The Neumann gap of a polyomino of 21 squares

· · A B · · ·
· C D E F · ·
· · · G H I J
K L M N O · ·
P Q · · R S ·
T · · · U · ·

With ∂ψ/∂n = 0 on the boundary of these 21 unit squares, the continuum −∇² has λ₁ = 0. Bound λ₂. How good are the upper bounds from its area and moments?

Bounds are rounded outwards (lower ones down, upper ones up). Widths and ratios come from the printed bounds.

Let m be the mean of ψ on a square. Over adjacent pairs, Σ(m − m′)² ≤ ∫|∇ψ|², and the variance within the squares is at most ∫|∇ψ|²/π². Adding the variances between and within them gives 1/λ₂ ≤ 1/a + 1/π², where a is the gap of the squares' graph Laplacian.

Dropping AD, FH, NO and PQ leaves a tree. Join every pair of squares by its path. By Cauchy–Schwarz, 21/a is at most the largest total length of the paths through one link.

link | smaller side | sizes | each side's summed distances to it | total length
GN | KLMNPQT | 7, 14 | 18, 32 | 7×14 + 14×18 + 7×32 = 574
MN | KLMPQT | 6, 15 | 12, 46 | 6×15 + 15×12 + 6×46 = 546
GH | HIJORSU | 7, 14 | 12, 38 | 7×14 + 14×12 + 7×38 = 532
LM | KLPQT | 5, 16 | 7, 61 | 5×16 + 16×7 + 5×61 = 497
EG | ABCDEF | 6, 15 | 7, 44 | 6×15 + 15×7 + 6×44 = 459
HO | ORSU | 4, 17 | 5, 55 | 4×17 + 17×5 + 4×55 = 373
KL | KPT | 3, 18 | 3, 78 | 3×18 + 18×3 + 3×78 = 342
OR | RSU | 3, 18 | 2, 72 | 3×18 + 18×2 + 3×72 = 306
KP | PT | 2, 19 | 1, 96 | 2×19 + 19×1 + 2×96 = 249
BE | AB | 2, 19 | 1, 63 | 2×19 + 19×1 + 2×63 = 183
DE | CD | 2, 19 | 1, 63 | 2×19 + 19×1 + 2×63 = 183
HI | IJ | 2, 19 | 1, 61 | 2×19 + 19×1 + 2×61 = 179
PT | T | 1, 20 | 0, 115 | 20 + 115 = 135
RS | S | 1, 20 | 0, 91 | 20 + 91 = 111
RU | U | 1, 20 | 0, 91 | 20 + 91 = 111
LQ | Q | 1, 20 | 0, 83 | 20 + 83 = 103
AB | A | 1, 20 | 0, 82 | 20 + 82 = 102
CD | C | 1, 20 | 0, 82 | 20 + 82 = 102
IJ | J | 1, 20 | 0, 80 | 20 + 80 = 100
EF | F | 1, 20 | 0, 65 | 20 + 65 = 85

So a ≥ 3/82 and λ₂ ≥ 0.0364. The full Laplacian has the diagonal (2, 2, 1, 3, 4, 2, 3, 4, 2, 1, 2, 3, 2, 3, 3, 3, 2, 3, 1, 1, 1). With 0.0799 taken off it, the pivots are 1.92, 1.40, 0.920, 1.12, 1.52, 1.26, 1.92, 1.93, 1.40, 0.206, 1.92, 2.40, 1.50, 0.872, −3.47, 2.27, 0.730, 3.12, 0.600, 0.031, 0.0026. Only O's is negative, so a > 0.0799 and λ₂ ≥ 0.0792. From above, try a bilinear ψ with these corner values:

  ·   · −11 −11 −10   ·   ·   ·
  · −12 −11 −10  −9  −8   ·   ·
  · −12 −11  −8  −7  −8  −9  −9
 21  19  13   1  −4  −7  −9  −9
 22  20  15   4  −4  −6  −6   ·
 23  22  20   ·  −6  −6  −6   ·
 24  24   ·   ·  −6  −6   ·   ·

Summed from A to U, ∫|∇ψ|² = (4 + 12 + 6 + 34 + 30 + 10 + 276 + 52 + 16 + 0 + 30 + 196 + 832 + 276 + 40 + 28 + 156 + 16 + 0 + 16 + 0)/6 = 1015/3, ∫ψ² = (4162 + 3606 + 4764 + 3616 + 2616 + 2308 + 858 + 1546 + 2458 + 2916 + 15144 + 10198 + 2866 + 156 + 1012 + 17044 + 13416 + 1096 + 1296 + 19468 + 1296)/36 = 55921/18 and ∫ψ = −3/4. Without its mean, ψ gives λ₂ ≤ 0.109. On triangles of diameter h, Crouzeix–Raviart elements with Liu's correction, and conforming linear ones, give these lower and upper bounds:

h | edges | lower | upper | width/upper | time
1 | 144 | 0.086 | 0.110 | 22% | 10 ms
1/2 | 540 | 0.0926 | 0.1016 | 8.9% | 20 ms
1/4 | 2088 | 0.0951 | 0.0987 | 3.6% | 50 ms
1/8 | 8208 | 0.0961 | 0.0976 | 1.5% | 0.4 s (also bounding λ₃ to λ₆)

From the picture's lower left corner, the centroid is (45/14, 125/42), the variances of x and y are 1793/588 and 3947/1764, and their covariance is 55/147. So 3x + y, less its mean, gives λ₂ ≤ 0.314, which is 3.2 times the table's 0.0976. The disc of equal area (Szegő–Weinberger) gives 1.8412²π/21 ≤ 0.508, or 5.2 times.